A local average in the hard-core lattice gas on the diamond lattice with two types of bond

The infinite diamond lattice has sites A and B in each cell (x,y,z). With a bare letter meaning cell 0, the bonds of type 1 are the translates of A–B, A–B(−1,0,0) and A–B(0,−1,0); those of type 2 are the translates of A–B(0,0,−1). Each site holds n = 0 or 1 particles. The Boltzmann weight has a factor (1 − nᵢnⱼ) for each bond of type 1, 8^(nᵢnⱼ) for each bond of type 2 and (1/6)^nᵢ for each site. Bound ⟨nᵢ⟩ on site B, averaged over the lattice's symmetries, in any periodic Gibbs state.

Bounds are rounded outwards (lower ones down, upper ones up), and the gaps between them come from the printed numbers.

Averaging over lattice symmetries keeps a state Gibbs. In a Gibbs state any finite set of free sites has Boltzmann probabilities given its boundary (the Dobrushin–Lanford–Ruelle equations), but the boundary's distribution is unknown. So any quantity's average lies between its least and greatest conditional mean, and terms that average to zero by symmetry may be added to it first. The tables give these conditional means, with one boundary state for each distinct row of means, and in each ⟨X⟩ is the wanted average. Boundary states that break an exclusion, or leave the free sites no allowed state, cannot occur and are left out.

Let site 0 = A be free, with the boundary 1 = B, 2 = B(−1,0,0), 3 = B(0,−1,0), 4 = B(0,0,−1). Take X = n₀, Y = n₄ and V = (n₁ + n₂ + n₃)/3. By symmetry ⟨X⟩ = ⟨Y⟩ and ⟨V⟩ = ⟨Y⟩.
boundary | odds 0:1 | X | Y | V | X − (3/10)(X − Y) + (3/10)(V − Y) | X + (2/5)(X − Y) + (1/5)(V − Y)
0000 | 6:1 | 1/7 | 0 | 0 | 1/10 | 1/5
0001 | 3:4 | 4/7 | 1 | 0 | 0.400 | 1/5
0010 | 1:0 | 0 | 0 | 1/3 | 1/10 | 0.067
0011 | 1:0 | 0 | 1 | 1/3 | 1/10 | −0.533
0110 | 1:0 | 0 | 0 | 2/3 | 0.200 | 0.133
0111 | 1:0 | 0 | 1 | 2/3 | 0.200 | −0.467
1110 | 1:0 | 0 | 0 | 1 | 0.300 | 1/5
1111 | 1:0 | 0 | 1 | 1 | 0.300 | −0.400
X − (3/10)(X − Y) + (3/10)(V − Y) is least at 0000, 0010 and 0011, so ⟨X⟩ ≥ 1/10. X + (2/5)(X − Y) + (1/5)(V − Y) is greatest at 0000, 0001 and 1110, so ⟨X⟩ ≤ 1/5.

Let sites 0 = B(0,0,−1) and 1 = A be free, with the boundary 2 = A(0,0,−1), 3 = A(1,0,−1), 4 = A(0,1,−1), 5 = B, 6 = B(−1,0,0), 7 = B(0,−1,0). Take X = (n₀ + n₁)/2 and Y = (n₂ + n₃ + n₄ + n₅ + n₆ + n₇)/6. By symmetry ⟨X⟩ = ⟨Y⟩.
boundary | odds 00:01:10:11 | X | Y | X − (14/27)(X − Y) | X − (1/5)(X − Y)
000000 | 18:3:3:4 | 1/4 | 0 | 13/108 | 1/5
000001 | 6:0:1:0 | 1/14 | 1/6 | 0.121 | 0.090
000011 | 6:0:1:0 | 1/14 | 1/3 | 0.207 | 0.124
000111 | 6:0:1:0 | 1/14 | 1/2 | 0.294 | 0.157
001001 | 1:0:0:0 | 0 | 1/3 | 0.173 | 0.067
001011 | 1:0:0:0 | 0 | 1/2 | 0.259 | 0.100
001111 | 1:0:0:0 | 0 | 2/3 | 0.346 | 0.133
011111 | 1:0:0:0 | 0 | 5/6 | 0.432 | 0.167
111111 | 1:0:0:0 | 0 | 1 | 0.519 | 1/5
X − (14/27)(X − Y) is least at 000000, so ⟨X⟩ ≥ 13/108. X − (1/5)(X − Y) is greatest at 000000 and 111111, so ⟨X⟩ ≤ 1/5.

Let sites 0 = B(−1,0,0) and 1 = A be free, with the boundary 2 = A(−1,0,0), 3 = A(−1,1,0), 4 = A(−1,0,1), 5 = B, 6 = B(0,−1,0), 7 = B(0,0,−1). Take X = (n₀ + n₁)/2, Y = (n₄ + n₇)/2 and V = (n₂ + n₃ + n₄ + n₅ + n₆ + n₇)/6. By symmetry ⟨X⟩ = ⟨Y⟩ and ⟨X⟩ = ⟨V⟩.
boundary | odds 00:01:10 | X | Y | V | X + (1/10)(X − Y) − (3/10)(X − V) | X + (5/7)(X − Y) − (4/17)(X − V)
000000 | 6:1:1 | 1/8 | 0 | 0 | 1/10 | 22/119
000001 | 6:8:1 | 3/10 | 1/2 | 1/6 | 0.240 | 0.126
000010 | 6:0:1 | 1/14 | 0 | 1/6 | 0.107 | 0.145
000011 | 6:0:1 | 1/14 | 1/2 | 1/3 | 0.107 | −0.173
000110 | 6:0:1 | 1/14 | 0 | 1/3 | 0.157 | 0.184
000111 | 6:0:1 | 1/14 | 1/2 | 1/2 | 0.157 | −0.134
001001 | 3:4:4 | 4/11 | 1 | 1/3 | 0.291 | −0.098
001010 | 3:0:4 | 2/7 | 1/2 | 1/3 | 0.279 | 0.144
001011 | 3:0:4 | 2/7 | 1 | 1/2 | 0.279 | −0.174
001110 | 3:0:4 | 2/7 | 1/2 | 1/2 | 0.329 | 0.183
001111 | 3:0:4 | 2/7 | 1 | 2/3 | 0.329 | −0.135
010010 | 1:0:0 | 0 | 0 | 1/3 | 1/10 | 0.078
010011 | 1:0:0 | 0 | 1/2 | 1/2 | 1/10 | −0.239
010110 | 1:0:0 | 0 | 0 | 1/2 | 0.150 | 0.118
010111 | 1:0:0 | 0 | 1/2 | 2/3 | 0.150 | −0.200
011011 | 1:0:0 | 0 | 1 | 2/3 | 1/10 | −0.557
011111 | 1:0:0 | 0 | 1 | 5/6 | 0.150 | −0.518
110110 | 1:0:0 | 0 | 0 | 2/3 | 0.200 | 0.157
110111 | 1:0:0 | 0 | 1/2 | 5/6 | 0.200 | −0.161
111111 | 1:0:0 | 0 | 1 | 1 | 0.200 | −0.479
X + (1/10)(X − Y) − (3/10)(X − V) is least at 000000, 010010 and two other rows, so ⟨X⟩ ≥ 1/10. X + (5/7)(X − Y) − (4/17)(X − V) is greatest at 000000, so ⟨X⟩ ≤ 22/119.

Using every such identity gives a linear program for the boundary states' probabilities. Each row below adds one set of free sites, which replaces any that it contains. Gaps are relative to |⟨nᵢ⟩|, which is 0.140 at the last row's midpoint.
region added | unknowns | ⟨nᵢ⟩ ≥ | ⟨nᵢ⟩ ≤ | gap | time
each single site | 8 | 0.100 | 0.200 | 71% | <0.01 s
B(0,0,−1), A | 13 | 0.120 | 0.200 | 57% | <0.01 s
B(−1,0,0), A | 37 | 0.120 | 0.170 | 36% | 0.02 s
A, B, A(0,0,1) | 144 | 0.126 | 0.150 | 17% | 0.04 s
B(0,−1,0), A(1,−1,0), A | 288 | 0.131 | 0.149 | 13% | 0.1 s
A, B, A(1,0,0), A(0,1,0) | 352 | 0.131 | 0.149 | 13% | 0.1 s
B(0,−1,0), A(1,−1,0), A, B, A(1,0,0) | 1,440 | 0.132 | 0.148 | 11% | 6 s
B(0,−1,0), A(1,−1,0), B(1,−1,0), A, B, A(1,0,0) | 782 | 0.132 | 0.148 | 11% | 0.9 s

In row 5, the range is [0.000, 0.572] from one region and its own symmetries alone, [0.123, 0.173] with identities between single sites and [0.129, 0.150] with those between pairs. The largest shifts, in total variation, that each neighbour alone can cause in a site's distribution sum to as much as 3×4/7 + 3/7 ≈ 2.14, so Dobrushin's criterion does not apply. With the weight 8^(nᵢnⱼ) changed to w^(nᵢnⱼ), row 5 gives [0.113, 0.119] at w = 3, [0.122, 0.132] at w = 5 and [0.144, 0.185] at w = 15.